A trapped particle with a non-parabolic dispersion

(a) A particle in four dimensions has the energy K + r², with ħ = 1 and K = 4√(1 + p²), where p is the size of its momentum. Enclose its lowest level with angular momentum ℓ = 2, written E₀.
(b) As in (a), with ℓ = 3.

Bounds are rounded outwards (lower ones down, upper ones up). Gaps and percentages come from the rounded numbers as printed.

(a) In momentum space the trap acts as the kinetic energy and K as the potential. Renaming p as r gives H = −∇² + V. Here V = 4√(1 + r²). Writing ψ = r²Yf(r), with Y a spherical harmonic, makes f a radial function in 8 dimensions, with ∇²f = f″ + 7f′/r and weight r⁷. Put y = 1/√(1 + r²) ∈ (0, 1], so that y′ = −ry³, r² = 1/y² − 1 and V = 4/y.

For real W(r), integrating ‖f′ + Wf‖² by parts gives H = A†A + U, with A = d/dr + W and U = V + div W − W², where div W = W′ + 7W/r. As A†A ≥ 0, E₀ ≥ inf U, and a number lies under U if the difference can be written with no negative term.

With W = ary, U = 4/y − a² + 7ay + a²y² + ay³, and inf U is largest near a = 2.05. For W = 2ry,
  div W = 14y + 2y³ and W² = 4 − 4y²
  U = 4/y − 4 + 14y + 4y² + 2y³
  y(U − 73/6) = 4 − 97y/6 + 14y² + 4y³ + 2y⁴ = 2(y² + y − 2/3)² + (44/3)(y − 81/176)² + 29/6336 ≥ 0
so E₀ ≥ 73/6 > 12.16.

Upper bound. The mean energy of any trial state is at least E₀. Take f = φ = y⁶, so that f′/φ = −6ry². Averaging over the normalized φ², ⟨yⁿ⁺²⟩/⟨yⁿ⟩ = (n + 4)/(n + 12) and ⟨y⟩ = 128/231 (a ratio of beta functions), so ⟨1/y⟩ = 128/63, ⟨y²⟩ = 1/3 and ⟨y⁴⟩ = 1/7. Then
  kinetic = ⟨36y² − 36y⁴⟩ = 12 − 36/7 = 48/7
  potential = ⟨4/y⟩ = 512/63
and E₀ ≤ 48/7 + 512/63 = 944/63 < 14.99.

So 12.16 ≤ E₀ ≤ 14.99, a gap of 32% of the height above the bottom of the well (8.74). Numerically (uncertified) E₀ ≈ 12.739. On the same scale the lower bound misses it by 6.6%, and the upper by 26%.

(b) Here V = 4√(1 + r²). Writing ψ = r³Yf(r), with Y a spherical harmonic, makes f a radial function in 10 dimensions, with ∇²f = f″ + 9f′/r and weight r⁹.

For real W(r), integrating ‖f′ + Wf‖² by parts gives H = A†A + U, with A = d/dr + W and U = V + div W − W², where div W = W′ + 9W/r.

With W = ary, U = 4/y − a² + 9ay + a²y² + ay³, and inf U is largest near a = 2.20. For W = 2ry,
  div W = 18y + 2y³ and W² = 4 − 4y²
  U = 4/y − 4 + 18y + 4y² + 2y³
  y(U − 111/8) = 4 − 143y/8 + 18y² + 4y³ + 2y⁴ = (y − 1/2)²(13/16 + 6y + 2y²) + (363/16)(y − 9/22)² ≥ 0
so E₀ ≥ 111/8 > 13.87.

With W = r(ay + by²), U = 4/y − a² + (9a − 2ab)y + (a² − b² + 8b)y² + (2ab + a)y³ + (b² + 2b)y⁴, and inf U is largest near a = 2.99 and b = −1.97. For W = r(23y/8 − 7y²/4),
  div W = 207y/8 − 14y² + 23y³/8 − 7y⁴/2 and W² = 529/64 − 161y/16 − 333y²/64 + 161y³/16 − 49y⁴/16
  U = 4/y − 529/64 + 575y/16 − 563y²/64 − 115y³/16 − 7y⁴/16
  y(U − 4543/320) = 4 − 1797y/80 + 575y²/16 − 563y³/64 − 115y⁴/16 − 7y⁵/16 = (y − 2/5)²[(1 − y)(36371/1600 + 319y/40 + 7y²/16) + 1039/500] + (169/320)(y − 6/25)² ≥ 0
so E₀ ≥ 4543/320 > 14.19.

Upper bound. Take f = φ = y⁷, so that f′/φ = −7ry². Averaging over the normalized φ², ⟨yⁿ⁺²⟩/⟨yⁿ⟩ = (n + 4)/(n + 14) and ⟨y⟩ = 512/1001 (a ratio of beta functions), so ⟨1/y⟩ = 512/231, ⟨y²⟩ = 2/7 and ⟨y⁴⟩ = 3/28. Then
  kinetic = ⟨49y² − 49y⁴⟩ = 14 − 21/4 = 35/4
  potential = ⟨4/y⟩ = 2048/231
and E₀ ≤ 35/4 + 2048/231 = 16277/924 < 17.62.

So 14.19 ≤ E₀ ≤ 17.62, a gap of 33% of the height above the bottom of the well (10.5). Numerically (uncertified) E₀ ≈ 14.549. On the same scale the lower bounds 13.87 and 14.19 miss it by 6.5% and 3.4%, and the upper by 29%.